Weighted clusters for the spin-1 Heisenberg model in a field on the square-octagon lattice, J = (0.5, 1), h = 0.8

Spins 1 sit on the infinite square-octagon lattice (4.8²). Its 2D cell has four sites (A1 to A4), and A4(0,−1) is A4 shifted by (0,−1) cells. Each cell's six bonds form two symmetry classes:
class 1, J₁ = 0.5: A1–A2, A1–A3, A2–A4, A3–A4 (making squares)
class 2, J₂ = 1: A1–A4(0,−1), A2–A3(1,0) (making dimers)
H = Σ J Sᵢ·Sⱼ − h Σ Sᶻᵢ counts each bond once, with h = 0.8 and ħ = 1. Bound the ground-state energy per site, e.

Bounds are rounded outwards (lower ones down, upper ones up). Unless stated otherwise, gaps and percentages come from the printed numbers.

Let c₁, c₂ be the means of ⟨S·S⟩ over each class and m that of ⟨Sᶻ⟩ over the sites. Then e = 0.5 c₁ + 0.5 c₂ − 0.8 m. Let each bond take the field 0.4 |J| from each end. One bond has S·S = −2, −1, 1 at total spin 0, 1, 2, and its lowest levels there are −1, −0.7, 0.1 in class 1; −2, −1.4, 0.2 in class 2. Term by term, e ≥ −1 − (1/2) × 2 = −2.0000.

Any state bounds e from above. These repeat a unit along the given cell vectors, perhaps with commuting or disjoint gates on top, so that interval arithmetic can evaluate them on the infinite lattice.
optimized unit | repeated by | e ≤
eight unentangled spins | (1,1) (1,−1) | −1.08 + 10⁻⁶
eight spins with 12 commuting gates exp(−iθSᶻSᶻ), one a bond, in local axes | (1,1) (1,−1) | −1.2733
one 8-site cluster | (1,1) (1,−1) | −1.2718
two 8-site clusters joined by eight 2-site gates | (2,−2) (1,1) | −1.3081

For Anderson's cluster bound, spread one cell's total couplings, 2 for c₁, 2 for c₂ and −3.2 for m, over the matching terms in a cluster, to make an operator W. Averaged over its symmetry copies, ⟨W⟩ = 4e in the ground state, so e ≥ λ/4 for its lowest eigenvalue λ. The weights can be tuned, and other terms added with weights that cancel over equivalent places, since neither changes that average. These are five of 21 clusters tried with tuned weights, each the best trade-off of bound and simplicity in its size range, except IV, picked as a weaker contrast:
I, A1 with its three neighbours: A1, A4(0,−1), A2, A3
II, a class-2 bond with three of its four neighbours: A1, A4(0,−1), A2(0,−1), A2, A3(0,−1)
III, A1 with its three neighbours and three further sites: A1, A4(0,−1), A2, A3, A4, A2(−1,0), A3(1,0)
IV, A1 with two of its three neighbours and four further sites: A1, A2, A3, A2(−1,0), A3(1,0), A1(1,0), A1(−1,0)
V, A1 with its three neighbours and five further sites: A1, A4(0,−1), A2, A3, A4, A2(−1,0), A3(1,0), A2(0,−1), A3(0,−1)

The table has certified lower bounds on e, with the number of free weights in brackets. The gap is from a row's best bound to the best trial state's energy, relative to that energy's magnitude, 1.3081.
cluster | sites | bonds by class | equal weights | tuned weights | added one- and two-site terms | added three-site terms | gap | seconds
I | 4 | 2+1 | −1.7714 | −1.4315 (2) | −1.4219 (6) | none free | 8.7% | 0.5
II | 5 | 3+1 | −1.6270 | −1.4269 (6) | −1.4144 (35) | −1.4053 (99) | 7.4% | 3
III | 7 | 4+3 | −1.4789 | −1.3926 (6) | −1.3730 (43) | −1.3712 (189) | 4.8% | 35
IV | 7 | 4+2 | −1.5555 | −1.4776 (4) | −1.4703 (20) | −1.4695 (48) | 12% | 5
V | 9 | 6+3 | −1.6053 | −1.3685 (8) | −1.3485 (63) | not run | 3.1% | 25
On V, tuned weights close 80% of the gap from −1.6053 and added one- and two-site terms 6.7%. The 5 sites of II beat the 7 of IV by 0.0642.

Number the sites of V from 1 to 9. Each row's terms share its weight evenly.
for | terms | equal weight | mean in a ground state of that W | tuned weight
c₁ | 1–3, 1–4 | 2/3 | −0.938 | 1.21
c₁ | 2–8, 2–9 | 2/3 | −1.232 | 0.49
c₁ | 3–5, 4–5 | 2/3 | −1.117 | 0.3
c₂ | 1–2 | 2/3 | −1.437 | 1.24
c₂ | 3–7, 4–6 | 4/3 | −1.655 | 0.76
m | 1 | −16/45 | 0.758 | −1.05
m | 2 | −16/45 | −0.680 | −0.75
m | 3, 4 | −32/45 | −0.598 | −0.87
m | 5 | −16/45 | 0.854 | −0.09
m | 6, 7 | −32/45 | 0.711 | −0.3
m | 8, 9 | −32/45 | 0.921 | −0.14
Equal weights let m be −0.680 on site 2 but 0.921 on the equivalent site 8. Tuning gives these two terms the weights −0.75 and −0.070, and both means become 0.139 in a mixture of the tuned W's lowest states. For total Sᶻ = 0, 1, 2, 3, 4, W's lowest levels are −5.4528, −5.4734, −5.4746, −5.4459, −5.2267, and no other sector goes below the least of them. With these rounded weights, interval Cholesky factorization proves W ≥ −5.4747, so e ≥ −1.3687. The table's −1.3685 comes from a separate certificate, with the weights tuned to seven decimals.

That optimum still tells apart operators that the lattice makes equivalent. Added terms equalize the sets (a), (b) and (c) in turn, each the best of up to four tried, using eight of the 55 further free weights.
set | added terms | mean just before its turn | weight
(a) | SˣSˣ + SʸSʸ on 1–6, 1–7 | 0.734 | −0.17
(a) | SˣSˣ + SʸSʸ on 1–8, 1–9 | 0.783 | −0.17
(a) | SˣSˣ + SʸSʸ on 2–3, 2–4 | 0.726 | 0.05
(a) | SˣSˣ + SʸSʸ on 5–6, 5–7 | 0.929 | 0.29
(b) | SˣSˣ + SʸSʸ on 1–5 | 0.660 | −0.06
(b) | SˣSˣ + SʸSʸ on 3–4 | 0.682 | −0.07
(b) | SˣSˣ + SʸSʸ on 8–9 | 0.926 | 0.13
(c) | Sᶻ₁Sᶻ₆, Sᶻ₁Sᶻ₇ | 0.133 | −0.23
(c) | Sᶻ₁Sᶻ₈, Sᶻ₁Sᶻ₉ | 0.141 | −0.1
(c) | Sᶻ₂Sᶻ₃, Sᶻ₂Sᶻ₄ | 0.145 | 0.17
(c) | Sᶻ₅Sᶻ₆, Sᶻ₅Sᶻ₇ | 0.219 | 0.16
The eleven earlier weights are now 1.17, 0.43, 0.4, 1.22, 0.78, −1.04, −0.74, −0.94, −0.12, −0.28, −0.08. With this rounding, W ≥ −5.4191, so e ≥ −1.3548, a gain of 0.0139. With unrounded weights, the three steps bring 54%, 31% and 16% of the gain (101% in all, owing to rounding). The table's −1.3485 comes from a separate certificate, with all 63 free weights tuned to seven decimals.

The best lower bound is the table's entry for V with added one- and two-site terms, whose certificate isn't printed. So −1.3485 ≤ e ≤ −1.3081, which is 0.2281 to 0.2685 below the unentangled state's −1.08. Diagonalizing 8 sites with periods (1,1) (1,−1) gives an uncertified −1.3657, which the lower bound rules out for the infinite lattice.
uncertified mean | optimum of cluster V | best trial state | difference × coefficient in e
c₁ | −1.0358 | −0.9848 | 0.0255
c₂ | −1.4409 | −1.3951 | 0.0229
m | 0.1376 | 0.1478 | −0.0082
The last column adds up to 0.0402, which differs from cluster V's gap of 0.0404 owing to rounding.

Retuning cluster III, without added terms, at other values of h gives these bounds, beside its uncertified means:
h | e ≥ | c₁ | c₂ | m
0.2 | −1.3435 | −1.13 | −1.55 | 0.03
0.4 | −1.3526 | −1.12 | −1.53 | 0.06
0.6 | −1.3684 | −1.11 | −1.50 | 0.10
1 | −1.4212 | −1.10 | −1.46 | 0.14
1.2 | −1.4571 | −1.04 | −1.36 | 0.22
1.6 | −1.5642 | −0.97 | −1.25 | 0.29
Used as a trial state at another h, the original ground state has energy e + (−m)(h − 0.8), which can't be below that row's bound. Since e ≤ −1.3081, h = 1.6 gives m ≤ (−1.5642 + 1.3081)/(−0.8) ≤ 0.321 and h = 0.2 gives m ≥ (−1.3435 + 1.3081)/0.6 ≥ −0.059.